Lowest level of a decomino with repulsive and attractive walls

· A · · ·
· B C D ·
E F G H I
· J · · ·

In the union of these 10 unit squares, a particle has the energy ∫|∇ψ|² + ∮αψ², so that ∂ψ/∂n + αψ = 0 on the boundary. Here α = −1 along the bottom of E; and α = 3 on every other wall. Bound the lowest eigenvalue λ, in the continuum, and decide its sign. Where is the coarse lower bound's slack?

Bounds are rounded outwards (lower ones down, upper ones up). Gaps come from the printed numbers.

A constant ψ gives λ ≤ (3×17 − 1×1)/10 = 5. Along a straight run of squares, the energy per unit probability is at least the lowest level of an interval with the same length and end coefficients.

direction | runs | length | α at the ends | level ≥
along x | A, J | 1 | 3, 3 | 3.906
along x | BCD | 3 | 3, 3 | 0.741
along x | EFGHI | 5 | 3, 3 | 0.308
along y | ABFJ | 4 | 3, 3 | 0.455
along y | CG, DH | 2 | 3, 3 | 1.421
along y | E | 1 | −1, 3 | −0.610
along y | I | 1 | 3, 3 | 3.906

No square's two runs are cheaper than E's, so slicing gives λ ≥ −0.302.

From above, try a piecewise bilinear ψ with these corner values:

 ·  1  0  ·  ·  ·
 ·  4  7  6  2  ·
 0  8 20 17  5  0
 7 11  8  6  3  1
 ·  0  1  ·  ·  ·

Summed over A to J, ∫|∇ψ|² = (172 + 852 + 892 + 742 + 382 + 468 + 832 + 672 + 84 + 508)/6 = 934 and ∫ψ² = (406 + 3828 + 6070 + 2380 + 1708 + 5148 + 6268 + 2478 + 222 + 1150)/36 = 4943/6. The integral of ψ² is 247/3 where α = −1 and 959/3 where α = 3. So λ ≤ 10864/4943 ≤ 2.198.

Hersch's method gives each shared edge its own number p, and adds p∫ψ² over that edge to the energy on one side and −p∫ψ² on the other, which changes nothing in total. Each square then separates into intervals with these Robin coefficients at their ends (α at walls), and λ is at least the lowest square's level. The table gives each interval's two coefficients and its ground state, with rounded constants and coordinates measured within the square, and adds up the exact levels, each rounded down.

square | x ends: ground state | y ends: ground state | level ≥
A | (3, 3): sin(1.98x + 0.58) | (−1.6, 3): sinh(1.56(1−y) + 0.57) | 3.906 − 2.420 = 1.486
B | (3, 0.2): sin(1.31x + 0.41) | (−0.7, 1.6): sinh(0.412(1−y) + 0.26) | 1.717 − 0.170 = 1.547
C | (−0.2, 0.6): cos(0.497x + 0.38) | (−0.1, 3): sin(1.12(1−y) + 0.36) | 0.246 + 1.262 = 1.508
D | (−0.6, 3): sin(0.574(1−x) + 0.19) | (−0.1, 3): sin(1.12(1−y) + 0.36) | 0.330 + 1.262 = 1.592
E | (3, 0.5): sin(1.45x + 0.45) | (−1, 3): sinh(0.781(1−y) + 0.27) | 2.107 − 0.610 = 1.497
F | (−0.5, 0.4): cosh(0.557(1−x) + 0.90) | (1.6, 0.7): cos(1.35y − 0.87) | −0.311 + 1.819 = 1.508
G | (−0.4, 0.6): sinh(0.194(1−x) + 0.33) | (3, 0.1): sin(1.25y + 0.40) | −0.038 + 1.573 = 1.535
H | (−0.6, 1.6): sin(0.173(1−x) + 0.11) | (3, 0.1): sin(1.25y + 0.40) | 0.029 + 1.573 = 1.602
I | (−1.6, 3): sinh(1.56(1−x) + 0.57) | (3, 3): sin(1.98y + 0.58) | −2.420 + 3.906 = 1.486
J | (3, 3): sin(1.98x + 0.58) | (3, −1.6): sinh(1.56y + 0.57) | 3.906 − 2.420 = 1.486

Hence λ ≥ 1.486, set by A, I and J. Subdividing tightens this. Each row below uses the optimal p on its grid for the lower bound, and Rayleigh–Ritz with piecewise biquadratic functions for the upper one. The best trial state's kinetic energy is 1.34. Graded parts grow as 1:3:5:… from both ends.

parts per side | numbers p | functions | lower | upper | gap/kinetic energy | time
1 | 11 | 59 | 1.518 | 1.778 | 19% | 5 ms
2 equal | 62 | 197 | 1.635 | 1.750 | 8.6% | 10 ms
4 graded | 284 | 713 | 1.701 | 1.734 | 2.5% | 20 ms
8 graded | 1208 | 2705 | 1.7220 | 1.7303 | 0.62% | 0.1 s
16 graded | 4976 | 10529 | 1.7276 | 1.7299 | 0.17% | 0.3 s

The attraction is too weak to pull λ below zero, which the printed certificate is the first to prove.

With undivided squares, the best p makes all 10 levels equal, and their Lagrange multipliers act as probabilities. On the best trial state the 10 inequalities have a total slack of 1.7299 − 1.518 ≈ 0.21. The shares, uncertified, are:

square | multiplier | trial probability | slack
F | 25.1% | 23.1% | 42.5%
E | 32.7% | 21.5% | 31.8%
G | 10.6% | 15.3% | 2.8%
C | 10.2% | 13.4% | 2.4%
B | 10.7% | 11.4% | 6.1%
H | 3.1% | 5.2% | 0.5%
D | 2.8% | 4.6% | 0.2%
J | 3.7% | 4.1% | 12.0%
A | 0.8% | 1.0% | 1.2%
I | 0.3% | 0.4% | 0.5%